Adding strictly correlated electrons to 7 sites of a triangular lattice

A finite lattice model has any number of electrons, at most two per site. Along two unit vectors at 60°, the sites are A (1,0), B (2,0), C (3,0), D (0,1), E (1,1), F (2,1), G (1,2):

   A B C
  D E F
     G

The screened pair energy 120 exp(−r/2)/r is rounded to w = 73, 29, 22, 12 at squared distances r² = 1, 3, 4, 7. A pair on one site has w = 110. For 0 ≤ x ≤ 1 the mean occupations are ρ = A 0.2 + x, B 0.9, C 1.9, D x, E 0.5, F 1.3, G 0.8. A plan is a mixture of configurations (lists of occupied sites) with these means, and V(x) is the least mean repulsion of any plan.

The pair energies are
    A   B   C   D   E   F   G
A 110  73  22  73  73  29  22
B     110  73  29  73  73  29
C         110  12  29  73  22
D             110  73  22  29
E                 110  73  73
F                     110  73
G                         110

Lower bounds. For a potential u on the sites, let c be the least of repulsion minus summed u over the 2187 configurations. Averaging over a plan gives V(x) ≥ c + Σ u_i ρ_i(x), a line of slope u_A + u_D. Each u below is optimal at the stated x, and a configuration that attains c is in brackets.
1. At x = 0, u = (168, 358, 351, 104, 277, 395, 219) has c = 789 − 1842 = −1053 (ABCCFG) and Σuρ = 1849.9 + 272x, so V ≥ 796.9 + 272x.
2. At x = 1, u = (351, 460, 385, 278, 423, 446, 272) has c = 1317 − 2928 = −1611 (AABCCDFG) and Σuρ = 2224.6 + 629x, so V ≥ 613.6 + 629x.
3. Lines 1 and 2 cross at x ≈ 0.51, where u = (248, 394, 363, 184, 357, 424, 278) has c = 1060 − 2348 = −1288 (AACCFFG) and Σuρ = 2046 + 432x, so V ≥ 758 + 432x.
4. Lines 1 and 3 cross at x ≈ 0.24, where u = (208, 387, 366, 144, 317, 424, 252) has c = 789 − 2003 = −1214 (ABCCFG) and Σuρ = 1996.6 + 352x, so V ≥ 782.6 + 352x.
5. Lines 2 and 3 cross at x ≈ 0.73, where u = (314, 453, 385, 250, 423, 453, 284) has c = 1389 − 2947 = −1558 (ABCCDEFG) and Σuρ = 2229.6 + 564x, so V ≥ 671.6 + 564x.
6. Lines 1 and 4 cross at x ≈ 0.18, where u = (185, 368, 351, 121, 294, 405, 229) has c = 789 − 1889 = −1100 (ABCCFG) and Σuρ = 1891.8 + 306x, so V ≥ 791.8 + 306x.
7. Lines 3 and 4 cross at x ≈ 0.31, where u = (234, 387, 363, 170, 343, 421, 275) has c = 789 − 2043 = −1254 (ABCCFG) and Σuρ = 2023.6 + 404x, so V ≥ 769.6 + 404x.
8. Lines 3 and 5 cross at x ≈ 0.65, where u = (278, 417, 363, 214, 387, 431, 262) has c = 966 − 2328 = −1362 (ABCCDFG) and Σuρ = 2084 + 492x, so V ≥ 722 + 492x.
9. Lines 2 and 5 cross at x ≈ 0.89, where u = (324, 458, 385, 253, 423, 453, 279) has c = 1176 − 2747 = −1571 (AACCEFF) and Σuρ = 2232.1 + 577x, so V ≥ 661.1 + 577x.
10. Lines 3 and 7 cross at x ≈ 0.41, where u = (244, 394, 363, 176, 353, 424, 278) has c = 1060 − 2340 = −1280 (AACCFFG) and Σuρ = 2043.2 + 420x, so V ≥ 763.2 + 420x.
11. Lines 5 and 9 cross at x ≈ 0.81, where u = (321, 456.5, 385, 250, 423, 453, 280.5) has c = 1176 − 2741 = −1565 (AACCEFF) and Σuρ = 2231.35 + 571x, so V ≥ 666.35 + 571x.
12. Lines 2 and 9 cross at x ≈ 0.91, where u = (344, 460, 385, 271, 423, 453, 279) has c = 1303 − 2914 = −1611 (AACCDFFG) and Σuρ = 2237.9 + 615x, so V ≥ 626.9 + 615x.

Upper bounds. At both ends, and wherever the highest line changes, a plan attains it:
x = 0: 0.3 BCCEFG + 0.2 ACCFFG + 0.2 BCCFG + 0.1 BBCCFG + 0.1 BCCEF + 0.1 BCEFF costs 0.3·898 + 0.2·826 + 0.2·621 + 0.1·979 + 0.1·679 + 0.1·723 = 796.9.
Lines 1 and 6, x = 5.1/34 = 0.15: 0.4 BCCEFG + 0.25 ABCCFG + 0.1 ACCFFG + 0.1 BCCDFF + 0.1 BCEFF + 0.05 BCCDFG costs 0.4·898 + 0.25·789 + 0.1·826 + 0.1·901 + 0.1·723 + 0.05·725 = 837.7.
Lines 6 and 4, x = 9.2/46 = 0.2: 0.4 BCCEFG + 0.2 ABCCFG + 0.1 ACCEFF + 0.1 ACCFFG + 0.1 BBCDFF + 0.1 BCCDFG costs 0.4·898 + 0.2·789 + 0.1·891 + 0.1·826 + 0.1·918 + 0.1·725 = 853.
Lines 4 and 7, x = 13/52 = 0.25: 0.3 BCCEFG + 0.2 ACCEFF + 0.15 ABCCFG + 0.15 BCCDFG + 0.1 ABCFFG + 0.1 BBCCDFG costs 0.3·898 + 0.2·891 + 0.15·789 + 0.15·725 + 0.1·847 + 0.1·1112 = 870.6.
Lines 7 and 10, x = 6.4/16 = 0.4: 0.4 BBCCDFG + 0.3 ACCEFG + 0.2 ACCEFF + 0.1 ABCFFG costs 0.4·1112 + 0.3·745 + 0.2·891 + 0.1·847 = 931.2.
Lines 10 and 3, x = 5.2/12 = 13/30: 1/3 BBCCDFG + 4/15 ACCEFG + 0.2 ACCEFF + 1/15 AACCFFG + 1/15 BBCDFG + 1/30 ABCCEFG + 1/30 BBCDFFG costs (1/3)·1112 + (4/15)·745 + 0.2·891 + (1/15)·1060 + (1/15)·749 + (1/30)·1139 + (1/30)·1173 = 945.2.
Lines 3 and 8, x = 36/60 = 0.6: 0.4 ABCCDFG + 0.2 ABCCEFG + 0.2 ACCEFF + 0.1 BBCDFFG + 0.1 BCCDEFG costs 0.4·966 + 0.2·1139 + 0.2·891 + 0.1·1173 + 0.1·1075 = 1017.2.
Lines 8 and 5, x = 50.4/72 = 0.7: 0.4 ABCCDFG + 0.3 ABCCEFG + 0.2 ACCDEFF + 0.1 BBCDFFG costs 0.4·966 + 0.3·1139 + 0.2·1105 + 0.1·1173 = 1066.4.
Lines 5 and 11, x = 5.25/7 = 0.75: 0.4 ABCCDFG + 0.25 ABCCEFG + 0.15 ACCDEFF + 0.05 ABCCDEFG + 0.05 ABCCDFFG + 0.05 ABCDFFG + 0.05 BBCDEFF costs 0.4·966 + 0.25·1139 + 0.15·1105 + 0.05·1389 + 0.05·1419 + 0.05·1034 + 0.05·1312 = 1094.6.
Lines 11 and 9, x = 5.25/6 = 0.875: 0.4 ABCCDFG + 0.3 ABCCDEFG + 0.125 AACCEFF + 0.05 ABCCDFFG + 0.05 ABCDFFG + 0.05 BBCDEFF + 0.025 ACCDEFF costs 0.4·966 + 0.3·1389 + 0.125·1176 + 0.05·1419 + 0.05·1034 + 0.05·1312 + 0.025·1105 = 1165.975.
Lines 9 and 12, x = 34.2/38 = 0.9: 0.35 ABCCDEFG + 0.35 ABCCDFG + 0.15 AACCEFF + 0.05 ABCCDFFG + 0.05 ABCDFFG + 0.05 BBCDDFF costs 0.35·1389 + 0.35·966 + 0.15·1176 + 0.05·1419 + 0.05·1034 + 0.05·1142 = 1180.4.
Lines 12 and 2, x = 13.3/14 = 0.95: 0.375 ABCCDEFG + 0.275 ABCCDFG + 0.125 AACCEFF + 0.1 AACCDFFG + 0.075 BBCDDFF + 0.025 ABBCCDFG + 0.025 ABBCDFG costs 0.375·1389 + 0.275·966 + 0.125·1176 + 0.1·1303 + 0.075·1142 + 0.025·1426 + 0.025·1041 = 1211.15.
x = 1: 0.4 ABCCDEFG + 0.2 ABCCDFG + 0.1 AABCCDFG + 0.1 AACCDFFG + 0.1 AACCEFF + 0.1 BBCDDFF costs 0.4·1389 + 0.2·966 + 0.1·1317 + 0.1·1303 + 0.1·1176 + 0.1·1142 = 1242.6.
Mixing neighbouring plans attains it in between, so V is exact throughout. Its greatest sag below its end-to-end chord is 47.12, and relative to that the largest gap was 92% with 2 lines, 22% with 3 or 4, 6.9% with 5 to 7, 2.3% with 8 and 1.1% with 9 to 11.

At a kink two potentials are optimal, so their difference stops a combination of counts n from fluctuating:
x | slope | in every optimal plan
0.15 | 272 → 306 | 17n(ADE) + 10n(BFG) = 47
0.2 | 306 → 352 | 23n(ADEG) + 19n(BF) + 15n(C) = 114, and also n(ABCDEFG) = 6
0.25 | 352 → 404 | 26n(ADE) + 23n(G) − 3n(CF) = 40, and also n(ADEG) = 2
0.4 | 404 → 420 | 10n(AE) + 7n(B) + 6n(D) + 3n(FG) = 26, and also n(AD) = 1
13/30 | 420 → 432 | 2n(D) + n(AE) = 2
0.6 | 432 → 492 | 30n(ADE) + 23n(B) + 7n(F) − 16n(G) = 74, and also n(ADEFG) = 4
0.7 | 492 → 564 | 18n(ABDE) + 11n(CFG) = 98
0.75 | 564 → 571 | 2n(A) + n(B) − n(G) = 2
0.875 | 571 → 577 | 2n(AD) + n(B) − n(G) = 4
0.9 | 577 → 615 | 10n(A) + 9n(D) + n(B) = 20, and also n(AB) = 2
0.95 | 615 → 629 | n(AD) − n(FG) = 0
For any bias b between 492 and 564, V(x) − bx is least at x = 0.7. Of the slope's overall rise of 357, the kinks where the total number is sharp carry 46 at x = 0.2 (six electrons) and 72 at x = 0.7 (seven electrons).